Temple's bound with a proved gap for a 12-site piece of the triangular lattice in the Hubbard model

The sites, with one orbital each, lie on a triangular grid:

     1   2
   3       4
 5   6       7   8
       9  10  11
            12

The 16 nearest-neighbour bonds are 1–2, 5–6, 7–8, 9–10–11–12, 1–3, 2–4, 3–5, 3–6, 4–7, 6–9, 7–10, 7–11, 8–11 and 10–12. The Hamiltonian is H = −t Σ hᵢⱼ + U Σ nᵢ↑nᵢ↓, where hᵢⱼ = Σσ (c†ᵢσ cⱼσ + h.c.) hops along a bond. Here t = −1 and U = 0.75, so energies are in units of |t|.

With six electrons and total spin 0, this finite lattice model has 15,730 multiplets, with energies E₀ ≤ E₁ ≤ …. We bound E₀ from both sides, using only products of the Hamiltonian with vectors.

Bounds are rounded outwards: lower ones (including Temple's ρ) down, and upper ones (the mean energies) up. Differences and percentages come from the printed numbers.

Temple's inequality says that a state with mean energy m and variance σ² gives E₀ ≥ m − σ²/(ρ − m), provided that m < ρ ≤ E₁. It follows from ⟨(H − E₀)(H − ρ)⟩ ≥ 0. A Ritz value for E₁ is an upper bound, so it can't serve as ρ. But the repulsion is positive, so no level Eⱼ falls as U grows, and at U = 0 all are known. The one-electron levels are −2.1711, −1.6997, −1.6180, −1.4029, −1, −0.5175, 0, 0.6180, 0.7945, 1.5551, 2.3297 and 3.1119. Listing their occupations from the lowest up, the free singlets begin:

level | occupations | energy
E₀ | 222 | −10.9776
E₁ | 2211 | −10.7625
E₂ | 2121 | −10.6808
E₃ | 2202 | −10.5474
E₄ | 2112 | −10.4657
E₅ | 2022 | −10.3840
E₆ | 22101 | −10.3596
E₇ | 21201 | −10.2779
E₈ | 1221 | −10.2094

The free E₁ gives ρ = −10.763, but at U = 0.75 the best trial state has m = −10.4114059, which is above it. So start from E₈ ≥ −10.210 and raise U in steps, with the start and the steps planned from the numerical low spectrum up to the final U. Eⱼ ≥ x means that at most j levels lie below x, so finding i of them in a window under x leaves at most j − i below the window, there and at all larger U. Residuals verify each value to 10⁻⁴ (0.9 s in all, without the planning).

U | known | eigenvalues found below that | conclusion
0.05 | E₈ ≥ −10.210 | −10.2344 | E₇ ≥ −10.235
0.15 | E₇ ≥ −10.235 | −10.2398, −10.2417 | E₅ ≥ −10.242
0.25 | E₅ ≥ −10.242 | −10.2568 | E₄ ≥ −10.257
0.35 | E₄ ≥ −10.257 | −10.2763 | E₃ ≥ −10.277
0.5 | E₃ ≥ −10.277 | −10.2805 | E₂ ≥ −10.281
0.6 | E₂ ≥ −10.281 | −10.3065 | E₁ ≥ −10.307

So ρ = −10.307 is valid at U = 0.75, whereas such a chain from E₅ or E₇ is estimated to end near −10.45. The trial states are Lanczos vectors grown from the free ground singlet, which has Σ⟨nᵢ↑nᵢ↓⟩ = 0.1092 + 0.0548 + 0.1345 + 0.0562 + 0.0070 + 0.0695 + 0.1647 + 0.0059 + 0.0697 + 0.1298 + 0.0665 + 0.0143 = 0.8821, and so m ≈ −10.9776 + 0.75×0.8821. The tridiagonal matrix begins with −10.32, −4.89, −4.52, −2.86, 0.12 on its diagonal and 0.56, 2.57, 3.42, 4.55 beside it. Lehmann's bound is Temple's for the vector of the same Krylov space that makes it highest. Widths are shares of the 0.0954 that m gains in all.

Lanczos steps | m ≥ E₀ | σ² | ρ − m | Temple | width | Lehmann | width
0 | −10.31599 | 0.310 | 0.00899 | −44.8 | 36147% | −44.8 | 36147%
1 | −10.3724 | 0.0672 | 0.0654 | −11.40 | 1077% | −11.24 | 909%
2 | −10.386 | 0.0356 | 0.079 | −10.84 | 476% | −10.67 | 298%
3 | −10.393 | 0.0286 | 0.086 | −10.73 | 353% | −10.54 | 154%
4 | −10.398 | 0.0200 | 0.091 | −10.62 | 233% | −10.483 | 89%
6 | −10.4044 | 0.0159 | 0.0974 | −10.57 | 174% | −10.445 | 43%
8 | −10.408 | 0.00699 | 0.101 | −10.478 | 73% | −10.428 | 21%
10 | −10.4097 | 0.00304 | 0.1027 | −10.440 | 32% | −10.4187 | 9.4%
12 | −10.4104 | 0.00134 | 0.1034 | −10.424 | 14% | −10.4145 | 4.3%
15 | −10.410953 | 0.000847 | 0.103953 | −10.4192 | 8.6% | −10.4125 | 1.6%
20 | −10.41134 | 0.000129 | 0.10434 | −10.4126 | 1.3% | −10.41167 | 0.35%
25 | −10.411399 | 0.0000209 | 0.104399 | −10.41160 | 0.21% | −10.411455 | 0.059%
30 | −10.4114059 | 0.0000018 | 0.1044059 | −10.411424 | 0.019% | −10.411412 | 0.0064%

Taking E₀ ≈ −10.4114059, after six steps the upper bound is off by 0.0070 and Temple's by 0.16. The inequality allows the admixed states to sit at ρ, 0.104 above E₀, while their typical excitation energy σ²/(m − E₀) is 0.0159/0.0070 ≈ 2.3. The numerical E₁ ≈ −10.211 in place of ρ would narrow Temple's last bracket by a factor of 1.92. Temple's last bound is −10.411424, and Lehmann's best gives −10.411412 ≤ E₀ ≤ −10.4114059. This singlet is nondegenerate, with the next at least 0.1044059 higher.